8 to 21 fermions held together by a power-law potential in one dimension

N identical fermions move in the one-dimensional continuum at zero total momentum, with H = Σpᵢ²/2m + Σv(rᵢⱼ) over all pairs and v(r) = r⁶. Units are ħ = m = 1. They have three spin states. Bound the bottom E of the spectrum when these hold 3 + 3 + 2, 5 + 4 + 4 or 7 + 7 + 7 particles.

Bounds are rounded outwards (lower ones down, upper ones up), with each boson energy in the summary rounded up. Gaps come from the printed numbers.

Pairs. At zero total momentum H is the sum over pairs of ap² + v with a = 2/N (Hall–Post), so an even pair is above that operator's lowest even level, and an odd pair above its lowest odd one. Even pairs outnumber odd ones by at most Σ(column − row) over the Young diagram whose columns are the spin populations.
Stars. H is also half the sum, over each choice of a central particle, of the others moving independently around it in ap² + v with a = 1/(N − 1) (Lévy-Leblond). They must fill its levels by Pauli's rule. Let Fₙ be the sum of the lowest n, and F′ₙ the same for particles that must vanish at the centre, which see each odd level twice. A spin state with n particles then contributes [(N − n)Fₙ + nF′ₙ₋₁]/2.
Upper bounds come from determinants of oscillator orbitals, the lowest being exp(−r²/2s). With Q quanta, their internal kinetic energy is (Q + (1/2)(N − 1))/2s, and their potential energy is a sum of Talmi integrals Iₖ, the means of v in the densities r²ᵏ exp(−r²/2s). As v is convex in r², any tangent α + λr² lies below it, and that solvable problem bounds E from the same side (envelope theory).

N = 3 + 3 + 2. At a = 1/4 the even and odd levels are at least 0.404 and 1.533. The diagram gives 0, so at least 14 of the 28 pairs are odd, and E ≥ 14 × 0.404 + 14 × 1.533 ≥ 27.11. At a = 1/7 the lowest states are at or above 0.266, 1.008, 2.108 and 3.470, so E ≥ 5 F₃ + 3 F′₂ + 3 F₂ + F′₁ = 5 × 3.382 + 3 × 2.016 + 3 × 1.274 + 1 × 1.008 ≥ 27.78. The determinant has Q = 7 and ⟨H⟩ = 5.25/s + (777/64)I₀ + (187/16)I₁ − (69/32)I₂ + (75/16)I₃ + (105/64)I₄. At s = 0.13, I₀, I₁, … ≈ 0.032955, 0.23068, 0.69205, 1.5225, 2.8275, so ⟨H⟩ ≈ 40.385 + 13.380 and E ≤ 53.77. The tangent at r = 0.811 has α ≈ −0.5691 and λ ≈ 1.298, so E ≥ 28α + 10.5√(16λ) ≥ 31.91.

N = 5 + 4 + 4. At a = 2/13 the even and odd levels are at least 0.281 and 1.065. The diagram gives −10, so at least 44 of the 78 pairs are odd, and E ≥ 34 × 0.281 + 44 × 1.065 ≥ 56.41. At a = 1/12 the lowest states are at or above 0.177, 0.672, 1.407, 2.316, 3.367 and 4.544, so E ≥ 4 F₅ + 2.5 F′₄ + 9 F₄ + 4 F′₃ = 4 × 7.939 + 2.5 × 5.976 + 9 × 4.572 + 4 × 3.660 ≥ 102.48. The determinant has Q = 22 and ⟨H⟩ ≈ 14/s + 63735 s³. At s = 0.0925, ⟨H⟩ ≈ 151.351 + 50.443 and E ≤ 201.80. The tangent at r = 0.852 has α ≈ −0.76501 and λ ≈ 1.5808, so E ≥ 78α + 28√(26λ) ≥ 119.83.

N = 7 + 7 + 7. At a = 2/21 the even and odd levels are at least 0.1962 and 0.7438. The diagram gives −42, so at least 126 of the 210 pairs are odd, and E ≥ 84 × 0.1962 + 126 × 0.7438 ≥ 110.1. At a = 1/20 the lowest states are at or above 0.1210, 0.4587, 0.9593, 1.5792, 2.2959, 3.0980, 3.9770 and 4.9268, so E ≥ 21 F₇ + 10.5 F′₆ = 21 × 12.4891 + 10.5 × 10.2718 ≥ 370.1. The determinant has Q = 63 and ⟨H⟩ ≈ 36.5/s + (6.637×10⁵) s³. At s = 0.0654, ⟨H⟩ ≈ 558.1 + 185.7 and E ≤ 743.8. The tangent at r = 0.898 has α ≈ −1.049 and λ ≈ 1.951, so E ≥ 210α + 73√(42λ) ≥ 440.5.

Summary. The first bound puts every pair in the even level. The gap is between the best lower bound and the upper one, relative to the trial state's kinetic energy.
N | no Pauli rule | parity | stars | envelope | upper bound | gap
3 + 3 + 2 | 11.31 | 27.11 | 27.78 | 31.91 | 53.77 | 54% (envelope)
5 + 4 + 4 | 21.91 | 56.41 | 102.48 | 119.83 | 201.80 | 54% (envelope)
7 + 7 + 7 | 41.2 | 110.1 | 370.1 | 440.5 | 743.8 | 54% (envelope)
Subtracting the energy of a Gaussian state of as many bosons proves that antisymmetry costs at least 31.91 − 12.09 = 19.82 for N = 8, 119.83 − 23.40 = 96.43 for N = 13 and 440.5 − 44.0 = 396.5 for N = 21.